The spinless Salpeter equation for two quarks of mass 1.6 GeV in a Coulomb-plus-square-root potential

In the continuum in three dimensions (ħ = c = 1, r in GeV⁻¹), H = 2√(p² + 2.56) + V(r), with V = −0.2/r + 0.7√r. Bound the lowest level E for ℓ = 0, 1 and 2. Gaps are relative to the kinetic energy, without the rest mass.

Bounds are rounded outwards (lower ones down, upper ones up). Gaps and other percentages come from the printed numbers.

Two local substitutes for the root give lower bounds. One is Herbst's inequality, which in the sector ℓ is |p| ≥ C/r with C = 2Γ(ℓ/2 + 1)²/Γ(ℓ/2 + ½)². It's applied after √(p² + 2.56) ≥ s|p| + 1.6√(1 − s²) for any s in [0, 1]. The other uses that the square root is operator monotone: for any φ(r), 2.56 + p² ≥ M = 2.56 + φ′ + (2ℓ + 2)φ/r − φ², so H ≥ V + 2√M if M ≥ 0. From above, the root lies below each tangent (2.56 + p² + μ²)/(2μ), which gives a Schrödinger operator, and Ritz's method can take it exactly in momentum space. All bounds are proved in interval arithmetic. Brackets show the gap to the best bound on the other side.

For ℓ = 0, where the kinetic energy is about 0.331 (uncertified):
- With C = 2/π and s = 0.4, V + 0.8C/r ≥ 1.0076, with its minimum at r ≈ 0.92, and the mass adds about 2.9328, so E ≥ 3.940 (108%).
- φ = 0.5/r gives M = 0.25/r² + 2.56 and E ≥ 3.804 (149%), tightest at r ≈ 0.70.
- φ = 0.14/r + 24r/(17(2 + r)) gives M = 0.1204/r² + 2.56 + 3.84/(2 + r) − 24r/(17(2 + r)²) − 576r²/(289(2 + r)²) and E ≥ 4.278 (5.8%), tightest at r ≈ 0.62 and 2.7.
- φ = 0.012/r + 1.43r/(2 + r) + 0.216e^(−r) gives M = 0.011856/r² + 2.56 + 4.25568/(2 + r) − 1.43r/(2 + r)² − 2.0449r²/(2 + r)² + 0.426816e^(−r)/r − 0.216e^(−r) − 0.61776r e^(−r)/(2 + r) − 0.046656e^(−2r) and E ≥ 4.2922 (1.5%), tightest at r ≈ 2.0.
- The best φ solves a Klein–Gordon problem: a validated node count shows 2.56 + p² ≥ max(4.2951 − V, 0)²/4, so E ≥ 4.2951 (0.67%).
- The nonrelativistic tangent μ = 1.6 adds 3.2 to the level of p²/1.6 + V, at most 1.12578, so E ≤ 4.3258 (9.3%).
- The tangent μ = 1.76 adds about 3.21455 to the level of p²/1.76 + V, at most 1.09662, so E ≤ 4.3112 (4.9%).
- The radial function e^(−0.79r) has ⟨V⟩ ≈ 0.76737 and ⟨p²⟩ = 0.6241, so Jensen's inequality would put its kinetic term below 3.56881. Its momentum density, ∝ p²/(p² + 0.6241)⁴, gives about 3.53996, so E ≤ 4.3074 (3.7%).
- Polynomials of 4, 6 and 8 terms times e^(−1.5r) give E ≤ 4.297327, 4.297318 and 4.297311 (1.6 s).
So 4.2951 ≤ E ≤ 4.297311, a gap of 0.67%. The last Ritz step gained 0.32% of that.

For ℓ = 1, where the kinetic energy is about 0.363 (uncertified):
- With C = π/2 and s = 0.42, V + 0.84C/r ≥ 1.547, with its minimum at r ≈ 2.2, and the mass adds about 2.9041, so E ≥ 4.451 (62%).
- φ = 1.5/r gives M = 2.25/r² + 2.56 and E ≥ 4.423 (70%), tightest at r ≈ 2.1.
- φ = 0.03/r + 1.26r/(2 + r) gives M = 0.0891/r² + 2.56 + 6.2244/(2 + r) − 1.26r/(2 + r)² − 1.5876r²/(2 + r)² and E ≥ 4.662 (3.9%), tightest at r ≈ 3.1.
- φ = 0.075/r + 0.96r/(2 + r) + 0.5877r/√(100 + r²) gives M = 0.219375/r² + 2.56 + 4.656/(2 + r) + 2.850345/√(100 + r²) − 0.96r/(2 + r)² − 0.9216r²/(2 + r)² − 1.128384r²/((2 + r)√(100 + r²)) − 0.34539129r²/(100 + r²) − 0.5877r²/(100 + r²)^(3/2) and E ≥ 4.6747 (0.38%), tightest at r ≈ 1.5 and 4.0.
- The best φ gives E ≥ 4.67548 (0.17%).
- The nonrelativistic tangent μ = 1.6 adds 3.2 to the level of p²/1.6 + V, at most 1.503223, so E ≤ 4.70323 (7.6%).
- The tangent μ = 1.78 adds about 3.218202 to the level of p²/1.78 + V, at most 1.466798, so E ≤ 4.68500 (2.6%).
- The radial function r e^(−0.81r) has ⟨V⟩ ≈ 1.118461 and ⟨p²⟩ = 0.6561, so Jensen's inequality would put its kinetic term below 3.586698. Its momentum density, ∝ p⁴/(p² + 0.6561)⁶, gives about 3.569254, so E ≤ 4.68772 (3.4%).
- Polynomials of 4, 6 and 8 terms times r e^(−1.5r) give E ≤ 4.6760917, 4.6760840 and 4.6760840 (1.4 s).
So 4.67548 ≤ E ≤ 4.6760840, a gap of 0.17%. The last Ritz step gained under 0.1% of that.

For ℓ = 2, where the kinetic energy is about 0.403 (uncertified):
- With C = 8/π and s = 0.45, V + 0.9C/r ≥ 1.9054, with its minimum at r ≈ 3.3, and the mass adds about 2.8577, so E ≥ 4.763 (43%).
- φ = 2.5/r gives M = 6.25/r² + 2.56 and E ≥ 4.750 (47%), tightest at r ≈ 3.2.
- φ = 0.27/r + 0.2783r e^(−0.1r) gives M = 1.2771/r² + 2.56 + 1.797818e^(−0.1r) − 0.02783r e^(−0.1r) − 0.07745089r²e^(−0.2r) and E ≥ 4.9339 (0.93%), tightest at r ≈ 2.5 and 5.0.
- φ = 0.17/r + 0.023r e^(−0.1r) + 1.598r/(5 + r) gives M = 0.8211/r² + 2.56 + 0.15318e^(−0.1r) − 0.0023r e^(−0.1r) − 0.000529r²e^(−0.2r) + 10.64268/(5 + r) − 0.073508r²e^(−0.1r)/(5 + r) − 1.598r/(5 + r)² − 2.553604r²/(5 + r)² and E ≥ 4.9360 (0.41%), tightest at r ≈ 2.6 and 5.0.
- The best φ gives E ≥ 4.93727 (0.094%).
- The nonrelativistic tangent μ = 1.6 adds 3.2 to the level of p²/1.6 + V, at most 1.767829, so E ≤ 4.96783 (7.6%).
- The tangent μ = 1.8 adds about 3.222222 to the level of p²/1.8 + V, at most 1.722983, so E ≤ 4.94521 (2.0%).
- The radial function r² e^(−0.85r) has ⟨V⟩ ≈ 1.338654 and ⟨p²⟩ = 0.7225, so Jensen's inequality would put its kinetic term below 3.623535. Its momentum density, ∝ p⁶/(p² + 0.7225)⁸, gives about 3.609568, so E ≤ 4.94823 (2.7%).
- Polynomials of 4, 6 and 8 terms times r² e^(−1.5r) give E ≤ 4.9376847, 4.9376486 and 4.9376483 (1.2 s).
So 4.93727 ≤ E ≤ 4.9376483, a gap of 0.094%. The last Ritz step gained under 0.1% of that.

The step from ℓ = 0 to ℓ = 1 is therefore between 0.3781 and 0.3810 GeV.